Completing the square for a cosh-type well in three-dimensional hyperbolic space

(a) A particle in three-dimensional hyperbolic space of curvature −1 has H = −∇² + V with V = 2 cosh⁴r − 8 sech⁴r (ħ²/2m = 1), where r is the distance from a fixed point. E₀ is its lowest energy. Bound E₀ from below by factorizing H, and from above by a trial state.
(b) As in (a), with V = 2 cosh⁴r − 60 sech⁴r.

Bounds are rounded outwards (lower ones down, upper ones up). Gaps, and the percentages by which bounds miss, come from the rounded numbers as printed.

(a) The ground state has no node, so work among radial states. Here ∇²ψ = ψ″ + 2ψ′ coth r, with weight sinh²r. Put y = sech²r ∈ (0, 1], so that y′ = −2y tanh r, tanh²r = 1 − y and V = 2/y² − 8y².

For real W(r), integrating ‖ψ′ + Wψ‖² by parts gives H = A†A + U, with A = d/dr + W and U = V + div W − W², where div W = W′ + 2W coth r. As A†A ≥ 0, E₀ ≥ inf U, and a number lies under U if the difference can be written with no negative term.

With W = a tanh r, U = 2/y² + 2a − a² + (a² + a)y − 8y², and inf U is largest near a = 4.34. For W = (9/2) tanh r,
  div W = 9 + 9y/2 and W² = 81/4 − 81y/4
  U = 2/y² − 45/4 + 99y/4 − 8y²
  y²(U − 37/6) = 2 − 209y²/12 + 99y³/4 − 8y⁴ = (y − 2/3)²[y(169/12 − 8y) + 113/36] + (16/9)(y − 7/12)² ≥ 0
so E₀ ≥ 37/6 > 6.166.

With W = (a/y + b) tanh r, U = (2 − a²)/y² + (a² − 2ab + 4a)/y + 2ab − b² − a + 2b + (b² + b)y − 8y², and inf U is largest near a = 1.05 and b = 3.29. For W = (1/y + 10/3) tanh r,
  div W = 4/y + 17/3 + 10y/3 and W² = 1/y² + 17/(3y) + 40/9 − 100y/9
  U = 1/y² − 5/(3y) + 11/9 + 130y/9 − 8y²
  y²(U − 7) = 1 − 5y/3 − 52y²/9 + 130y³/9 − 8y⁴ = (1 − y)[(y − 3/5)²(61/45 + 8y) + (9/5)(y − 8/15)²] ≥ 0
so E₀ ≥ 7.

Upper bound. The mean energy of any trial state is at least E₀. The state ψ = (sech r)^a has ⟨yⁿ⁺¹⟩/⟨yⁿ⟩ = 2(a + n − 1)/(2a + 2n + 1), and kinetic energy 3a²/(2a + 1). So ⟨H⟩ = 3a²/(2a + 1) + (2a − 1)(2a − 3)/(2(a − 3)(a − 2)) − 32a(a − 1)/((2a + 1)(2a + 3)), which has a minimum near a = 5.53, and a = 6 gives E₀ ≤ 108/13 + 33/8 − 64/13 = 781/104 < 7.510.

A more flexible state does better. Take ψ = (1 − 5y/8)φ with φ = sech⁷r, so that ψ′/φ = (45y/8 − 7) tanh r. Averaging over the normalized φ², ⟨yⁿ⁺¹⟩/⟨yⁿ⟩ = 2(n + 6)/(2n + 15), so ⟨1/y²⟩ = 143/80, ⟨1/y⟩ = 13/10, ⟨y⟩ = 4/5, ⟨y²⟩ = 56/85, ⟨y³⟩ = 896/1615 and ⟨y⁴⟩ = 768/1615. Then
  norm = ⟨1 − 5y/4 + 25y²/64⟩ = 1 − 1 + 35/136 = 35/136
  kinetic = ⟨49 − 511y/4 + 7065y²/64 − 2025y³/64⟩ = 49 − 511/5 + 9891/136 − 5670/323 = 25501/12920
  potential = ⟨2/y² − 5/(2y) + 25/32 − 8y² + 10y³ − 25y⁴/8⟩ = 143/40 − 13/4 + 25/32 − 448/85 + 1792/323 − 480/323 = −5293/51680
and E₀ ≤ (25501/12920 − 5293/51680)/(35/136) = 96711/13300 < 7.272.

So 7.000 ≤ E₀ ≤ 7.272, a gap of 2.1% of the zero-point energy (13.2). Numerically (uncertified) E₀ ≈ 7.1817. On the same scale the lower bounds 6.166 and 7.000 miss it by 7.7% and 1.4%, and the upper bounds 7.510 and 7.272 by 2.5% and 0.68%. In the numerical state, and for the last W, ⟨A†A⟩ makes up 6% of E₀ − 7 and ⟨U − 7⟩ the other 94%.

(b) Put y = sech²r ∈ (0, 1], so that y′ = −2y tanh r, tanh²r = 1 − y and V = 2/y² − 60y².

With W = a tanh r, U = 2/y² + 2a − a² + (a² + a)y − 60y², and inf U is largest near a = 9.58. For W = (19/2) tanh r,
  div W = 19 + 19y/2 and W² = 361/4 − 361y/4
  U = 2/y² − 285/4 + 399y/4 − 60y²
  y²(U + 59/2) = 2 − 167y²/4 + 399y³/4 − 60y⁴ = (1 − y)[(y − 2/5)²(29/4 + 60y) + (y − 9/10)² + 3/100] ≥ 0
so E₀ ≥ −59/2 = −29.5.

Upper bound. The state ψ = (sech r)^a has ⟨yⁿ⁺¹⟩/⟨yⁿ⟩ = 2(a + n − 1)/(2a + 2n + 1), and kinetic energy 3a²/(2a + 1). So ⟨H⟩ = 3a²/(2a + 1) + (2a − 1)(2a − 3)/(2(a − 3)(a − 2)) − 240a(a − 1)/((2a + 1)(2a + 3)), which has a minimum near a = 9.72, and a = 10 gives E₀ ≤ 100/7 + 323/112 − 7200/161 = −70971/2576 < −27.55.

So −29.50 ≤ E₀ ≤ −27.55, a gap of 6.4% of the zero-point energy (30.4). Numerically (uncertified) E₀ ≈ −27.566. On the same scale the lower bound misses it by 6.4%, and the upper by 0.053%. In the numerical state, ⟨A†A⟩ makes up 1% of E₀ + 59/2 and ⟨U + 59/2⟩ the other 99%.